Density-matrix bounds for ZnF₂ as F1–Zn–F2 bends, (8e, 6o)

The model geometry is linear, with these bond lengths in Å: each Zn–F 1.73. From there the angle F1–Zn–F2 is set to θ = 90°, 105°, 120°, 135°, 150°, 165° and 180°. At each point H is the Coulomb Hamiltonian of 8 electrons in the 6 natural orbitals of a ¹A₁ CASSCF/cc-pVDZ solution, with 20 inner orbitals (10 a₁, 1 a₂, 3 b₁, 6 b₂) kept full. This finite model is defined by its integrals in double precision, and its lower bounds say nothing about the continuum.

Orbitals at 165° (C2v labels; main atomic weights; outer means beyond the valence shells):
1 (b₁): nonbonding π; F 2p 98%
2 (a₂): nonbonding π; F 2p 100%
3 (a₁): σ(Zn–F); F 2p 81%, Zn 4s 16%
4 (b₂): nonbonding; F 2p 94%
5 (a₁): σ*(Zn–F); Zn 4s 54%, F 2p 12%, non-valence 30%
6 (b₁): partly outer F p

E(θ) is H's lowest singlet eigenvalue, in millihartree (mEh) from −1976.785 hartree. The correlation energy will mean its depth below the restricted Hartree–Fock solution of H that is reached from Φ, the closed-shell determinant of these orbitals with most weight in that state. How do the lower bounds hold up along this path, and do MP2 or coupled cluster fall below them?

Energy bounds are rounded outwards (lower ones down, upper ones up), and MP2, CCSD and CCSD(T) energies towards E. The bounds' gaps, and the percentages that follow, come from the printed numbers.

⟨H⟩ is linear in the one- and two-electron density matrices (the moments), so its minimum under conditions that every state obeys is a lower bound, here certified in interval arithmetic. The minimizing moments are called the optimum. With annihilators a, occupations n = a†a and their total N, ⟨B†B⟩ ≥ 0 for any linear combination B of monomials aa (D), a†a† (Q) or a†a (G). For aaa (T1) or a†aa (T2), the three-electron terms cancel in ⟨B†B + BB†⟩ ≥ 0. The moments are spin-invariant, and obey the sum rules ⟨X(N − 8)⟩ = ⟨XS_z⟩ = 0 for X = 1 or a†a.

Full CI gives the trial state Ψ (¹A₁), which is numerically exact, so the gaps below are the lower bounds' own slack.
θ | natural occupations | weight of Φ | correlation energy | E ≤
90° | 1.99 1.99 1.99 1.99 0.02 0.01 | 0.98 | 35.8 | 37.072
105° | 2.00 1.99 1.99 1.99 0.02 0.01 | 0.99 | 33.9 | 12.585
120° | 2.00 1.99 1.99 1.99 0.02 0.01 | 0.99 | 32.8 | −4.551
135° | 2.00 1.99 1.99 1.99 0.02 0.01 | 0.99 | 32.3 | −17.436
150° | 2.00 1.99 1.99 1.99 0.02 0.01 | 0.99 | 32.0 | −26.685
165° | 2.00 1.99 1.99 1.99 0.02 0.01 | 0.99 | 32.0 | −32.178
180° | 2.00 1.99 1.99 1.99 0.02 0.01 | 0.99 | 32.0 | −33.963

Lower bounds, with each gap as a share of the correlation energy:
θ | DQ | DQG | DQG+T1 | DQG+T1+T2
90° | −22.0 (165%) | 36.055 (2.8%) | 36.271 (2.2%) | 37.056 (0.045%)
105° | −42.4 (162%) | 11.625 (2.8%) | 11.824 (2.2%) | 12.570 (0.044%)
120° | −57.1 (160%) | −5.478 (2.8%) | −5.290 (2.3%) | −4.565 (0.043%)
135° | −68.6 (158%) | −18.348 (2.8%) | −18.167 (2.3%) | −17.449 (0.040%)
150° | −77.3 (158%) | −27.594 (2.8%) | −27.416 (2.3%) | −26.698 (0.041%)
165° | −82.5 (157%) | −33.088 (2.8%) | −32.912 (2.3%) | −32.191 (0.041%)
180° | −84.3 (157%) | −34.873 (2.8%) | −34.698 (2.3%) | −33.976 (0.041%)
mean seconds | 0.03 | 0.07 | 0.1 | 0.3

Next is the DQG optimum, uncertified. An eigenvalue is the least value of a condition's mean square over B with coefficients of norm 1 (– if above −10⁻⁵).
θ | DQG gap | largest difference from Ψ's occupations | T1 eigenvalue | T2 eigenvalue | gap closed by T1
90° | 1.017 | 0.0010 | −0.00042 | −0.00095 | 21%
105° | 0.960 | 0.0009 | −0.00039 | −0.00089 | 21%
120° | 0.927 | 0.0009 | −0.00037 | −0.00085 | 20%
135° | 0.912 | 0.0009 | −0.00036 | −0.00082 | 20%
150° | 0.909 | 0.0009 | −0.00035 | −0.00080 | 20%
165° | 0.910 | 0.0009 | −0.00035 | −0.00080 | 19%
180° | 0.910 | 0.0009 | −0.00035 | −0.00079 | 19%

At 90°, where the DQG gap is largest in mEh, Ψ has the leading weights |222200⟩ 0.985, |221111⟩ 0.0046, |222020⟩ 0.0031 (digits are occupations of that point's natural orbitals, in order). The DQG optimum violates T2, for example on orbitals 1 [nonbonding π], 2 [σ(Zn–F)], 3 [nonbonding π], 4 [nonbonding], 5 [σ*(Zn–F)] and 6 [partly outer F p]. Take B₁ = a†₄↓a₅↑a₃↑, B₂ = a†₂↓a₅↑a₁↑ and B₃ = a†₅↓a₆↑a₅↑ (braces are anticommutators).
rounded mean of | Ψ | DQG
{B₁†, B₁} = n₃↑(1−n₄↓)n₅↑ + (1−n₃↑)n₄↓(1−n₅↑) = n₄↓ − n₃↑n₄↓ + n₃↑n₅↑ − n₄↓n₅↑ | 0.00459 | 0.00527
{B₂†, B₂} = n₁↑(1−n₂↓)n₅↑ + (1−n₁↑)n₂↓(1−n₅↑) | 0.00297 | 0.00331
{B₃†, B₃} = n₅↑(1−n₅↓)n₆↑ + (1−n₅↑)n₅↓(1−n₆↑) | 0.00304 | 0.00189
{B₁†, B₂} = [n₅↑ + (1−n₅↑)]a†₂↓a†₃↑a₄↓a₁↑ = a†₂↓a†₃↑a₄↓a₁↑ | 0.00006 | −0.00009
{B₁†, B₃} = −[n₅↑ + (1−n₅↑)]a†₃↑a†₅↓a₆↑a₄↓ = −a†₃↑a†₅↓a₆↑a₄↓ | −0.00295 | −0.00297
{B₂†, B₃} = −[n₅↑ + (1−n₅↑)]a†₁↑a†₅↓a₆↑a₂↓ = −a†₁↑a†₅↓a₆↑a₂↓ | 0.00173 | 0.00178
For B = B₁ − B₂ + 2B₃, the last column gives ⟨B†B + BB†⟩ = 0.00527 + 0.00331 + 4×0.00189 + 2×0.00009 − 4×0.00297 − 4×0.00178 = −0.00268, against 0.00088 in Ψ. Alone, this 3×3 block gives E ≥ 36.153, closing 9.6% of the gap.

That optimum also violates T1, for example on orbitals 1, 3 [nonbonding π], 4 [nonbonding], 5 [σ*(Zn–F)] and 6 [partly outer F p]. Take B₁ = a₄↓a₃↑a₁↑, B₂ = a₄↑a₃↑a₁↓, B₃ = a₆↑a₅↑a₁↓ and B₄ = a₆↑a₅↓a₁↑, with {B₁†, B₃} = {B₂†, B₄} = 0.
rounded mean of | Ψ | DQG
{B₁†, B₁} = n₁↑n₃↑n₄↓ + (1−n₁↑)(1−n₃↑)(1−n₄↓) = 1 − n₁↑ − n₃↑ − n₄↓ + n₁↑n₃↑ + n₁↑n₄↓ + n₃↑n₄↓ | 0.989395 | 0.989201
{B₂†, B₂} = n₁↓n₃↑n₄↑ + (1−n₁↓)(1−n₃↑)(1−n₄↑) | 0.989131 | 0.988462
{B₃†, B₃} = n₁↓n₅↑n₆↑ + (1−n₁↓)(1−n₅↑)(1−n₆↑) | 0.002162 | 0.001747
{B₄†, B₄} = n₁↑n₅↓n₆↑ + (1−n₁↑)(1−n₅↓)(1−n₆↑) | 0.001514 | 0.001441
{B₁†, B₂} = [n₃↑ + (1−n₃↑)]a†₁↑a†₄↓a₄↑a₁↓ = a†₁↑a†₄↓a₄↑a₁↓ | −0.000004 | −0.000066
{B₁†, B₄} = [n₁↑ + (1−n₁↑)]a†₃↑a†₄↓a₆↑a₅↓ = a†₃↑a†₄↓a₆↑a₅↓ | −0.035617 | −0.034956
{B₂†, B₃} = [n₁↓ + (1−n₁↓)]a†₃↑a†₄↑a₆↑a₅↑ = a†₃↑a†₄↑a₆↑a₅↑ | −0.031069 | −0.027292
{B₃†, B₄} = [n₆↑ + (1−n₆↑)]a†₁↓a†₅↑a₅↓a₁↑ = a†₁↓a†₅↑a₅↓a₁↑ | 0.000288 | 0.000525
For B = 2B₁ − B₂ − 27B₃ + 54B₄, the last column gives ⟨B†B + BB†⟩ = 4×0.989201 + 0.988462 + 729×0.001747 + 2916×0.001441 + 4×0.000066 − 216×0.034956 − 54×0.027292 − 2916×0.000525 = −0.134115, against 0.726843 in Ψ. Alone, this 4×4 block gains next to nothing.

At 165°, Ψ has the leading weights |222200⟩ 0.987, |212111⟩ 0.0036, |222020⟩ 0.0027. The DQG optimum violates T2, for example on orbitals 1, 2 [nonbonding π], 3 [σ(Zn–F)], 4 [nonbonding], 5 [σ*(Zn–F)] and 6 [partly outer F p]. Take B₁ = a†₄↓a₅↑a₂↑, B₂ = a†₃↓a₅↑a₁↑ and B₃ = a†₅↓a₆↑a₅↑.
rounded mean of | Ψ | DQG
{B₁†, B₁} = n₂↑(1−n₄↓)n₅↑ + (1−n₂↑)n₄↓(1−n₅↑) = n₄↓ − n₂↑n₄↓ + n₂↑n₅↑ − n₄↓n₅↑ | 0.00377 | 0.00430
{B₂†, B₂} = n₁↑(1−n₃↓)n₅↑ + (1−n₁↑)n₃↓(1−n₅↑) | 0.00277 | 0.00308
{B₃†, B₃} = n₅↑(1−n₅↓)n₆↑ + (1−n₅↑)n₅↓(1−n₆↑) | 0.00253 | 0.00156
{B₁†, B₂} = −[n₅↑ + (1−n₅↑)]a†₂↑a†₃↓a₄↓a₁↑ = −a†₂↑a†₃↓a₄↓a₁↑ | 0.00004 | −0.00008
{B₁†, B₃} = −[n₅↑ + (1−n₅↑)]a†₂↑a†₅↓a₆↑a₄↓ = −a†₂↑a†₅↓a₆↑a₄↓ | 0.00236 | 0.00239
{B₂†, B₃} = −[n₅↑ + (1−n₅↑)]a†₁↑a†₅↓a₆↑a₃↓ = −a†₁↑a†₅↓a₆↑a₃↓ | −0.00158 | −0.00162
For B = B₁ − B₂ − 2B₃, the last column gives ⟨B†B + BB†⟩ = 0.00430 + 0.00308 + 4×0.00156 + 2×0.00008 − 4×0.00239 − 4×0.00162 = −0.00226, against 0.00082 in Ψ. Alone, this 3×3 block gives E ≥ −33.003, closing 9.3% of the gap.

That optimum also violates T1, for example on orbitals 1, 2 [nonbonding π], 4 [nonbonding], 5 [σ*(Zn–F)] and 6 [partly outer F p]. Take B₁ = a₄↓a₂↑a₁↑, B₂ = a₄↑a₂↑a₁↓, B₃ = a₆↑a₅↑a₁↓ and B₄ = a₆↑a₅↓a₁↑, with {B₁†, B₃} = {B₂†, B₄} = 0.
rounded mean of | Ψ | DQG
{B₁†, B₁} = n₁↑n₂↑n₄↓ + (1−n₁↑)(1−n₂↑)(1−n₄↓) = 1 − n₁↑ − n₂↑ − n₄↓ + n₁↑n₂↑ + n₁↑n₄↓ + n₂↑n₄↓ | 0.991341 | 0.991153
{B₂†, B₂} = n₁↓n₂↑n₄↑ + (1−n₁↓)(1−n₂↑)(1−n₄↑) | 0.991123 | 0.990582
{B₃†, B₃} = n₁↓n₅↑n₆↑ + (1−n₁↓)(1−n₅↑)(1−n₆↑) | 0.001830 | 0.001452
{B₄†, B₄} = n₁↑n₅↓n₆↑ + (1−n₁↑)(1−n₅↓)(1−n₆↑) | 0.001185 | 0.001134
{B₁†, B₂} = [n₂↑ + (1−n₂↑)]a†₁↑a†₄↓a₄↑a₁↓ = a†₁↑a†₄↓a₄↑a₁↓ | −0.000003 | −0.000023
{B₁†, B₄} = [n₁↑ + (1−n₁↑)]a†₂↑a†₄↓a₆↑a₅↓ = a†₂↑a†₄↓a₆↑a₅↓ | 0.031702 | 0.030707
{B₂†, B₃} = [n₁↓ + (1−n₁↓)]a†₂↑a†₄↑a₆↑a₅↑ = a†₂↑a†₄↑a₆↑a₅↑ | 0.027642 | 0.024279
{B₃†, B₄} = [n₆↑ + (1−n₆↑)]a†₁↓a†₅↑a₅↓a₁↑ = a†₁↓a†₅↑a₅↓a₁↑ | 0.000235 | 0.000455
For B = 2B₁ − B₂ + 31B₃ − 61B₄, the last column gives ⟨B†B + BB†⟩ = 4×0.991153 + 0.990582 + 961×0.001452 + 3721×0.001134 + 4×0.000023 − 244×0.030707 − 62×0.024279 − 3782×0.000455 = −0.148344, against 0.786652 in Ψ. Alone, this 4×4 block gains next to nothing.

At 180°, Ψ has the leading weights |222200⟩ 0.987, |212111⟩ 0.0036, |222020⟩ 0.0027. The DQG optimum violates T1, for example on orbitals 1, 2 [nonbonding π], 4 [nonbonding], 5 [σ*(Zn–F)] and 6 [partly outer F p]. Take B₁ = a₄↓a₂↑a₁↑, B₂ = a₄↑a₂↑a₁↓, B₃ = a₆↑a₅↑a₁↓ and B₄ = a₆↑a₅↓a₁↑, with {B₁†, B₃} = {B₂†, B₄} = 0.
rounded mean of | Ψ | DQG
{B₁†, B₁} = n₁↑n₂↑n₄↓ + (1−n₁↑)(1−n₂↑)(1−n₄↓) = 1 − n₁↑ − n₂↑ − n₄↓ + n₁↑n₂↑ + n₁↑n₄↓ + n₂↑n₄↓ | 0.991356 | 0.991167
{B₂†, B₂} = n₁↓n₂↑n₄↑ + (1−n₁↓)(1−n₂↑)(1−n₄↑) | 0.991138 | 0.990598
{B₃†, B₃} = n₁↓n₅↑n₆↑ + (1−n₁↓)(1−n₅↑)(1−n₆↑) | 0.001826 | 0.001448
{B₄†, B₄} = n₁↑n₅↓n₆↑ + (1−n₁↑)(1−n₅↓)(1−n₆↑) | 0.001182 | 0.001132
{B₁†, B₂} = [n₂↑ + (1−n₂↑)]a†₁↑a†₄↓a₄↑a₁↓ = a†₁↑a†₄↓a₄↑a₁↓ | −0.000002 | −0.000022
{B₁†, B₄} = [n₁↑ + (1−n₁↑)]a†₂↑a†₄↓a₆↑a₅↓ = a†₂↑a†₄↓a₆↑a₅↓ | −0.031667 | −0.030664
{B₂†, B₃} = [n₁↓ + (1−n₁↓)]a†₂↑a†₄↑a₆↑a₅↑ = a†₂↑a†₄↑a₆↑a₅↑ | −0.027610 | −0.024253
{B₃†, B₄} = [n₆↑ + (1−n₆↑)]a†₁↓a†₅↑a₅↓a₁↑ = a†₁↓a†₅↑a₅↓a₁↑ | 0.000234 | 0.000453
For B = 2B₁ − B₂ − 31B₃ + 61B₄, the last column gives ⟨B†B + BB†⟩ = 4×0.991167 + 0.990598 + 961×0.001448 + 3721×0.001132 + 4×0.000022 − 244×0.030664 − 62×0.024253 − 3782×0.000453 = −0.139894, against 0.786022 in Ψ. Alone, this 4×4 block gains next to nothing.

MP2, CCSD (iterated from the CISD amplitudes) and CCSD(T) are floating-point values for the same H, on the restricted Hartree–Fock solution that Φ relaxes to.
θ | HOMO–LUMO gap (hartree) | MP2 | CCSD | CCSD(T)
90° | 1.17 | 40.2 | 38.28 | 37.133
105° | 1.17 | 15.2 | 13.67 | 12.627
120° | 1.16 | −2.3 | −3.54 | −4.521
135° | 1.16 | −15.4 | −16.47 | −17.412
150° | 1.16 | −24.70 | −25.74 | −26.664
165° | 1.15 | −30.25 | −31.24 | −32.159
180° | 1.15 | −32.05 | −33.03 | −33.944
All the values shown lie above the upper bounds, and so above E.

One point's lower bound and another's upper bound enclose E(90°) − E(180°), which the trial energies put at 71.035.
conditions | at least | at most | width over that
DQG | 36.055 − (−33.963) = 70.018 | 37.072 − (−34.873) = 71.945 | 2.7%
DQG+T1 | 36.271 − (−33.963) = 70.234 | 37.072 − (−34.698) = 71.77 | 2.2%
DQG+T1+T2 | 37.056 − (−33.963) = 71.019 | 37.072 − (−33.976) = 71.048 | 0.041%
DQG proves that 180° is the lowest of these points in this orbital space, whereas DQ cannot rule out 105°, 120°, 135°, 150° or 165°.